An off-centre donor in a parabolic well and a parallel magnetic field

The confinement has ω_x = 0.25, and B = 0.25 lies along z. In effective atomic units and without spin, H = ½(p + A)² + 0.03125(x − 1)² − 1/r, with A = (0, 0.25x, 0). Enclose E, the lowest level with odd parity under z → −z, in the 3D continuum.

Bounds, including intermediate ones, are rounded outwards (lower ones down, upper ones up), and each ε up to which W ≥ 0 is proved is rounded down. Gaps and percentages come from the printed numbers.

Expanded, H = H₀ − 1/r with H₀ = ½p² + 0.0625x² − 0.0625x + 0.25x p_y + 0.03125. Its normal modes have Ω⁴ − 0.125Ω² = 0, or Ω = 0 and 0.3536, and motion along z is free. So its spectrum in the sector starts at E₀ ≈ 0.1768.

By the diamagnetic inequality in the half-space z > 0, 0.41(p + A)² − 1/r ≥ −0.125/0.82. The rest of H is at least 0.0576, so E ≥ −0.0949. Giving 0.195p² to the attraction puts its level n = 2 at −0.125/0.39. Then H₀ − 0.195p² has Ω⁴ − 0.07625Ω² = 0, or Ω = 0 and 0.2761; and a classical minimum of −39/704, so it's at least 0.0826. Together, E ≥ −0.2380. From above, the trial function r e^(−λr) with nℓ, m = 2p, 0 has ⟨H⟩ = 0.5λ² − 0.5λ + 0.03125 + 0.09375/λ², and λ = 0.83 gives E ≤ 0.0968.

To prove E ≥ ε, show that H − ε has no negative eigenvalue. For a share t of the kinetic energy, write H − ε = [t(p² + λ²)/2 − 1/r] + W. The bracket is diagonal in the Sturmians, which are Coulomb functions with the common exponent λ and ⟨1/r⟩ = 1. Its entries are tλn − 1, with n = radial nodes + ℓ + 1, so only the first few are negative. If W ≥ 0, then W ≥ WP(PWP)⁻¹PW for any projector P (Aronszajn), and with P on a few Sturmians that leaves a finite matrix. For one function φ, with w = ⟨s, Wφ⟩ on each Sturmian s, the determinant changes sign, so that one negative eigenvalue is lifted, if ⟨φ, Wφ⟩ + Σw²/(tλn − 1) < 0. Sturmians left out of a table have w = 0.

Take t = 0.37, λ = 1 and ε = −0.09. Then H₀ − 0.185p² has Ω⁴ − 0.07875Ω² = 0, or Ω = 0 and 0.280624; and a classical minimum of −37/832, so it's at least 0.095840. That is at least ε + tλ²/2 = 0.095, so W ≥ 0. For the single Sturmian φ with nℓ, m = 2p, 0,
  Wφ = [1.26/r − 0.37875 + 0.0625x² − 0.0625x + 0.25x p_y]φ.
The table has each operator's element between s and φ at λ = 1. By scaling, w is their sum with the weights −0.37875, 0.0625, −0.0625 and 0.25, plus 1.26 for s = φ.
s (nℓ, m) | overlap | x² | x | x p_y | w | tλn − 1 | w²/(tλn − 1)
2p, 0 | 2 | 3 | 0 | 0 | 0.6900 | −0.26 | −1.831
3p, 0 | −1 | −9/2 | 0 | 0 | 0.09750 | 0.11 | 0.08642
3d, 1 | 0 | 0 | −3√2/2 | 0 | 0.1326 | 0.11 | 0.1598
3d, −1 | 0 | 0 | 3√2/2 | 0 | −0.1326 | 0.11 | 0.1598
4p, 0 | 0 | 9√10/10 | 0 | 0 | 0.1779 | 0.48 | 0.06593
4d, 1 | 0 | 0 | √3/2 | 0 | −0.05413 | 0.48 | 0.0061
4d, −1 | 0 | 0 | −√3/2 | 0 | 0.05413 | 0.48 | 0.0061
4f, 2 | 0 | 2√3 | 0 | √3/2 | 0.4330 | 0.48 | 0.3906
4f, 0 | 0 | −6√10/5 | 0 | 0 | −0.2372 | 0.48 | 0.1172
4f, −2 | 0 | 2√3 | 0 | −√3/2 | 0 | 0.48 | 0
5p, 0 | 0 | −3√5/10 | 0 | 0 | −0.04193 | 0.85 | 0.0021
5f, 2 | 0 | −√6/2 | 0 | 0 | −0.07655 | 0.85 | 0.0069
5f, 0 | 0 | 3√5/5 | 0 | 0 | 0.08385 | 0.85 | 0.008272
5f, −2 | 0 | −√6/2 | 0 | 0 | −0.07655 | 0.85 | 0.0069
The last column and ⟨φ, Wφ⟩ = 0.6900 add up to −0.12 < 0. That lifts the bracket's only negative entry, so E ≥ −0.09.

Now P takes all Sturmians with n ≤ N. The upper bound is Rayleigh–Ritz's in the same shells, with its own λ, and both are checked in interval arithmetic.
N | functions | λ | t | lower | upper | gap/binding | seconds, given λ
2 | 1 | 1 | 0.37 | −0.090 | 0.098 | 1.0 | 0.04
3 | 4 | 1.2 | 0.28 | −0.072 | 0.070 | 0.79 | 0.02
4 | 10 | 1 | 0.31 | −0.040 | 0.023 | 0.35 | 0.04
6 | 35 | 1.2 | 0.22 | −0.017 | 0.0045 | 0.12 | 0.06
8 | 84 | 1.2 | 0.21 | −0.0082 | −0.0007 | 0.042 | 0.09
11 | 220 | 1.2 | 0.208 | −0.0039 | −0.00220 | 0.0095 | 0.8
15 | 560 | 1.5 | 0.14 | −0.00273 | −0.00253 | 0.0011 | 3
With E₀ ≈ 0.176777, the binding energy obeys 0.17930 ≤ E₀ − E ≤ 0.17951, and relative gaps use its lower end. The earlier lower bounds fall short of the best upper one by 52% (diamagnetic inequality), 131% (shared kinetic energy) and 49% (one-function projection). For a host like InP (mass 0.08, permittivity 12.5) the energy unit is 13.9 meV, so this level lies about 2.49 meV below E₀ at 2.41 T.

Perturbation theory from −1/8 adds 0.40625 at first order, and −1.65 (ℓ = 1), −39/128 (ℓ = 2) and −2.69375 (ℓ = 3) at second order. Its total, −4.37, is below the best lower bound by 2440% of the binding energy.

Keeping only the lowest angular momenta, at N = 11 and the same λ, with t searched afresh:
max ℓ | its weight in ψ at N = 15 (uncertified) | lower | upper
1 | 0.7637 | −0.090 | 0.084
2 | 0.1035 | −0.070 | 0.063
3 | 0.0974 | −0.034 | 0.018
4 | 0.0152 | −0.027 | 0.012
5 | 0.0141 | −0.013 | 0.0027

At N = 11 and λ = 1.2, a small t leaves more Sturmians with tλn < 1, and a large t makes W ≥ 0 fail sooner:
t | 1/(tλ) | W ≥ 0 is proved up to ε = | lower
0.02 | 41.7 | 0.1599 | none found
0.05 | 16.7 | 0.1345 | none found
0.1 | 8.33 | 0.0917 | −0.016
0.208 | 4.01 | −0.0036 | −0.0039
0.35 | 2.38 | −0.1460 | −0.146

The best Ritz function's moments (uncertified), with the first trial's in brackets, are ⟨1/r⟩ ≈ 0.310 (0.415), ⟨x²⟩ ≈ 1.98 (2.18), ⟨y²⟩ ≈ 3.44 (2.18), ⟨z²⟩ ≈ 13.0 (6.53), ⟨x⟩ ≈ 0.709 (0) and ⟨L_z⟩ ≈ 0.0153 (0).

Other levels, bounded the same way:
sector | level | lower | upper | level − E ≥ | ≤
even in z | 1 | −0.43367 | −0.43362 | −0.43114 | −0.43089

Varying the offset, which leaves E₀ the same:
offset | binding at least | at most
0.1 | 0.18863 | 0.18900
0.6 | 0.18523 | 0.18567
1 | 0.17930 | 0.17951
1.3 | 0.17311 | 0.17399